A lower bound from overlapping impurity models for a C₁₄H₁₄ non-Kekulé diradical with one hexagon in the Hubbard model

The molecule is C₁₄H₁₄, with the SMILES [CH2]C(=C)C=C1C(=C)C=C([CH2])C(=C)C1=C. Its 14 carbons, numbered in that order, have one π orbital each, and the 14 bonds are 1–2–3, 4–5–6–7, 8–9–10, 11–12, 13–14, 2–4, 5–13, 6–8, 9–11 and 11–13. The Hamiltonian is H = −t Σ hᵢⱼ + U Σ nᵢ↑nᵢ↓, where hᵢⱼ = Σσ (c†ᵢσ cⱼσ + h.c.) hops along a bond. Here t = 1 and U = 2, so energies are in units of t.

We bound E₀, the lowest energy of this finite lattice model with 14 π electrons, by writing H as small impurity models plus free electrons.

Bounds are rounded outwards (lower ones down, upper ones up). Gaps and their percentages come from the printed numbers.

The Hückel levels are ±2.392, ±1.852, ±1.521, ±1.414, ±0.585, ±0.439 and 0 (twice), so 14 free electrons leave an open shell, with two in the two orbitals at 0. The best determinant found, which breaks spin symmetry with |n↑ − n↓| up to 0.73, gives −10.233 and a matrix-product state of bond dimension 320 gives E₀ ≤ −10.998. The difference, 0.765, serves as the correlation energy.

Let P be the spin-summed density matrix of free electrons at a temperature τ. For τ = 0.3, the best of seven tried for single atoms, the chemical potential is 0.00 and the occupations, each rounded from its full value, are over 1.99 (×2), 1.99, 1.98, 1.75, 1.62, 1.00 (×2), 0.38, 0.25, 0.02, 0.01 and under 0.01 (×2). In P, atom i is tied to just one other orbital, its bath fᵢ ∝ Σ Pᵢⱼcⱼ over j ≠ i. Since 2n↑n↓ = (n − 1)² + (n − 1), we take from H, for each atom, the two-orbital piece (nᵢ − 1)² − vΣσ(c†ᵢσfᵢσ + h.c.), with fᵢ normalized. What remains has no interaction, and the lowest energies of all the parts add up to a lower bound, although the fᵢ overlap. A piece's lowest energy is 0.5 − √(0.25 + 4v²). Below, fᵢ is row i of 100P, rounded and without its smallest entries, for the first of the equivalent atoms; v is tuned; and the slack is the piece's mean in the symmetry-averaged trial state less its bound.

atoms | fᵢ ∝ | v | energy ≥ | slack
1, 3 | 61c₂ − 14c₅ + 6c₁₄ + 5c₇ + 3c₈ | 0.17 | −0.1047 | 0.099
2 | 61c₁ + 61c₃ + 47c₄ − 6c₆ − 6c₁₃ | 0.86 | −1.2913 | 0.064
4 | 63c₅ + 47c₂ − 18c₁₄ − 17c₇ − 9c₈ + 7c₁₀ − 6c₁₁ | 0.29 | −0.2658 | 0.085
5 | 63c₄ + 45c₁₃ + 43c₆ − 14c₁ − 14c₃ − 10c₉ − 8c₁₂ | 0.42 | −0.4776 | 0.077
6 | 66c₇ + 54c₈ + 43c₅ − 12c₁₀ − 10c₁₁ − 7c₁₄ − 6c₂ | 0.7 | −0.9867 | 0.059
7 | 66c₆ − 17c₄ − 12c₉ + 9c₁₂ − 7c₁₃ + 5c₁ + 5c₃ | 0.2 | −0.1404 | 0.095
8 | 54c₆ + 54c₉ − 12c₁₃ − 11c₁₂ − 9c₄ + 3c₁ + 3c₃ | 0.29 | −0.2658 | 0.129
9 | 66c₁₀ + 54c₈ + 41c₁₁ − 12c₇ − 10c₅ − 5c₁₄ | 0.7 | −0.9867 | 0.059
10 | 66c₉ − 20c₁₂ − 12c₆ + 7c₄ − 5c₁₃ | 0.21 | −0.1530 | 0.093
11 | 72c₁₂ + 43c₁₃ + 41c₉ − 10c₆ − 6c₄ | 0.55 | −0.7084 | 0.055
12 | 72c₁₁ − 22c₁₄ − 20c₁₀ − 11c₈ + 9c₇ − 8c₅ | 0.24 | −0.1932 | 0.059
13 | 70c₁₄ + 45c₅ + 43c₁₁ − 12c₈ − 7c₇ − 6c₂ − 5c₁₀ | 0.57 | −0.7449 | 0.057
14 | 70c₁₃ − 22c₁₂ − 18c₄ − 7c₆ + 6c₁ + 6c₃ − 5c₉ | 0.22 | −0.1661 | 0.068

The 14 pieces add up to at least −6.5893. H's one-body matrix less theirs has eigenvalues e = ±1.310, ±0.720, ±0.490, ±0.375, ±0.010, ±0.001 and 0 (twice), and the remainder is Σ e(n − 1) over those orbitals. With 14 electrons Σ e(n − 1) is at least −5.812, so E₀ ≥ −5.812 − 6.5893 = −12.4013. The 14 pieces' slacks add up to 1.098, which is 78% of the 1.4033 between this and the upper bound.

With P unrounded, τ sets how far the baths reach. A piece can also be a bond with its baths (orthogonalized to it and each other), any one-body terms and tuned shares of U. Each bound is found and verified in about 0.2 s for atoms and 1.3 s for bonds, and gaps are shares of the correlation energy.

τ | neighbours' share of Σ Pᵢⱼ², i ≠ j | E₀ ≥ from 14 atoms | gap | E₀ ≥ from 14 bonds | gap
0.1 | 87% | −12.624 | 213% | −11.462 | 61%
0.2 | 90% | −12.502 | 197% | −11.447 | 59%
0.3 | 93% | −12.394 | 182% | −11.432 | 57%
0.5 | 97% | −12.413 | 185% | −11.406 | 53%
0.7 | 98% | −12.548 | 203% | −11.399 | 52%
1 | 99% | −12.717 | 225% | −11.422 | 55%
2 | 99.9% | −12.946 | 255% | −11.521 | 68%

Without baths, the bounds and gaps are −16.408 (707%) for atoms, −14.597 (470%) for bonds, −13.182 (285%) for triples and −11.746 (98%) for connected sets of four. At best, −11.399 ≤ E₀ ≤ −10.998. At other U, the best of those temperatures give:

U | best determinant | E₀ ≤ | τ | E₀ ≥ from atoms | gap | τ | E₀ ≥ from bonds | gap
4 | −6.411 | −7.620 | 1 | −9.728 | 174% | 1 | −8.222 | 50%
8 | −3.423 | −4.383 | 2 | −6.285 | 198% | 2 | −4.909 | 55%